Four estimates tested against bounds for Rydberg atoms with blockade on a square with a triangular roof

The bonds ⟨ij⟩ are 1–2, 1–4, 1–5, 2–3, 2–5, 3–4. Each atom is 0 or 1 (excited, at energy δ), and bonded atoms are never both excited. Each allowed flip has amplitude −g. On which side of the lowest eigenvalue E₀ do the usual estimates from three moments of a state φ fall?
  (a) g = 2 on sites 1, 2 and 1 elsewhere; δ = −3 on sites 3, 4 and 0 elsewhere; φ is built from a configuration of lowest energy
  (b) g = 1; δ = 1; φ is spread over all configurations
  (c) g = 2; δ = −3; φ is spread over all configurations

Bounds are rounded outwards (lower ones down, upper ones up), while estimates and Ritz values are rounded to the nearest. Percentages come from the rounded numbers as printed.

(a) No off-diagonal element is positive, so by Perron–Frobenius some ground state is nonnegative and has every symmetry. Up to the site permutation (1 2)(3 4), the amplitudes (with their weights) are ψ₁ on 00000 (1), ψ₂ on 10000 (2), ψ₃ on 00100 (2), ψ₄ on 00001 (1), ψ₅ on 10100 (2), ψ₆ on 00101 (2). The weight w counts the configurations that share an amplitude. H is symmetric for the squared norm Σ wψ², and ⟨H⟩ = Σ wψ(Hψ)/Σ wψ². On the amplitudes, H acts as
  (Hψ)₁ = −4ψ₂ − 2ψ₃ − ψ₄
  (Hψ)₂ = −2ψ₁ − ψ₅
  (Hψ)₃ = −ψ₁ − 3ψ₃ − 2ψ₅ − ψ₆
  (Hψ)₄ = −ψ₁ − 2ψ₆
  (Hψ)₅ = −ψ₂ − 2ψ₃ − 3ψ₅
  (Hψ)₆ = −ψ₃ − ψ₄ − 3ψ₆

φ = (0, 0, 1, 0, 0, 0) has Hφ = (−2, 0, −3, 0, −2, −1) and H²φ = (6, 6, 16, 4, 12, 6). Its means of H, H² and H³ are −6/2, 32/2, −168/2, so its energy is η = −3, with variance σ² = 7 and third central moment κ = 6. In the span of φ and Hφ, the Ritz values are η + y ± √(y² + σ²) with y = κ/(2σ²), here −18/7 ± √(9/49 + 7) ≈ −5.252, 0.109, and φ's squared overlap with the lower state is p = [1 + y/√(y² + σ²)]/2 ≈ 0.580.

For any positive ψ, the lowest level is a weighted average of the entry-by-entry ratios Hψ/ψ, as the overlap of ψ with that nonnegative ground state shows. So the least ratio is a lower bound (Barta), while ⟨H⟩ is an upper bound. ψ = (37, 21, 57, 16, 48, 26) gives Hψ = (−214, −122, −330, −89, −279, −151), with ratios of about −5.78, −5.81, −5.79, −5.56, −5.81, −5.81. The least gives E₀ ≥ −93/16 = −5.8125, and ⟨H⟩ = (−7918 − 5124 − 37620 − 1424 − 26784 − 7852)/(1369 + 882 + 6498 + 256 + 4608 + 1352) ≤ −5.7949.

Hence −5.8125 ≤ E₀ ≤ −5.7949, a gap of 0.63% of the trial energy's depth below the best unsymmetrized configuration (at −3). Numerically (uncertified) E₀ ≈ −5.7952, so the lower bound has 98% of the slack.

Set against that enclosure, the estimates from φ (with the Ritz values and p unrounded) are
  Weinstein, η − σ: −5.646, above E₀
  Temple, η − σ²/(β − η) with the upper Ritz value for β: −5.252, above E₀
  Davidson, which multiplies the lower Ritz value's gain on η by 2 − p: −6.197, below E₀
  connected moments, η − σ⁴/κ: −11.167, below E₀
Temple's formula has returned the lower Ritz value, an upper bound: it needs a β that is at most the second level. Weinstein's interval η ± σ always holds some level, but here not the lowest.

(b) Now
  (Hψ)₁ = −2ψ₂ − 2ψ₃ − ψ₄
  (Hψ)₂ = −ψ₁ + ψ₂ − ψ₅
  (Hψ)₃ = −ψ₁ + ψ₃ − ψ₅ − ψ₆
  (Hψ)₄ = −ψ₁ + ψ₄ − 2ψ₆
  (Hψ)₅ = −ψ₂ − ψ₃ + 2ψ₅
  (Hψ)₆ = −ψ₃ − ψ₄ + 2ψ₆

φ = (1, 1, 1, 1, 1, 1) has Hφ = (−5, −1, −2, −2, 0, 0) and H²φ = (8, 4, 3, 3, 3, 4). Its means of H, H² and H³ are −13/10, 39/10, −66/10, so η = −13/10, with σ² = 221/100 and κ = 527/125. The Ritz values are −9/26 ± √(3844/4225 + 221/100) ≈ −2.112, 1.420, and p ≈ 0.770.

ψ = (59, 23, 27, 27, 13, 13) gives Hψ = (−127, −49, −58, −58, −24, −28), with ratios of about −2.15, −2.13, −2.15, −2.15, −1.85, −2.15. The least gives E₀ ≥ −28/13 ≥ −2.1539, and ⟨H⟩ = (−7493 − 2254 − 3132 − 1566 − 624 − 728)/(3481 + 1058 + 1458 + 729 + 338 + 338) ≤ −2.1341.

Hence −2.1539 ≤ E₀ ≤ −2.1341, a gap of 0.93% of the trial energy's depth below the best unsymmetrized configuration (at 0). Numerically E₀ ≈ −2.1352, so the lower bound has 94% of the slack.

Set against that enclosure, the estimates from φ (with the Ritz values and p unrounded) are
  Weinstein: −2.787, below E₀
  Temple: −2.112, above E₀
  Davidson: −2.299, below E₀
  connected moments: −2.458, below E₀

(c) Now
  (Hψ)₁ = −4ψ₂ − 4ψ₃ − 2ψ₄
  (Hψ)₂ = −2ψ₁ − 3ψ₂ − 2ψ₅
  (Hψ)₃ = −2ψ₁ − 3ψ₃ − 2ψ₅ − 2ψ₆
  (Hψ)₄ = −2ψ₁ − 3ψ₄ − 4ψ₆
  (Hψ)₅ = −2ψ₂ − 2ψ₃ − 6ψ₅
  (Hψ)₆ = −2ψ₃ − 2ψ₄ − 6ψ₆

φ = (1, 1, 1, 1, 1, 1) has Hφ = (−10, −7, −9, −9, −10, −10) and H²φ = (82, 61, 87, 87, 92, 96). Its means of H, H² and H³ are −91/10, 841/10, −7783/10, so η = −91/10, with σ² = 129/100 and κ = 1311/125. The Ritz values are −433/86 ± √(763876/46225 + 129/100) ≈ −9.256, −0.814, and p ≈ 0.982.

ψ = (28, 18, 30, 33, 29, 38) gives Hψ = (−258, −168, −280, −307, −270, −354), with ratios of about −9.21, −9.33, −9.33, −9.30, −9.31, −9.32. The least gives E₀ ≥ −28/3 ≥ −9.3334, and ⟨H⟩ = (−7224 − 6048 − 16800 − 10131 − 15660 − 26904)/(784 + 648 + 1800 + 1089 + 1682 + 2888) ≤ −9.3090.

Hence −9.3334 ≤ E₀ ≤ −9.3090, a gap of 0.74% of the trial energy's depth below the best unsymmetrized configuration (at −6). Numerically E₀ ≈ −9.3092, so the lower bound has over 99% of the slack.

Set against that enclosure, the estimates from φ (with the Ritz values and p unrounded) are
  Weinstein: −10.236, below E₀
  Temple: −9.256, above E₀
  Davidson: −9.259, above E₀
  connected moments: −9.259, above E₀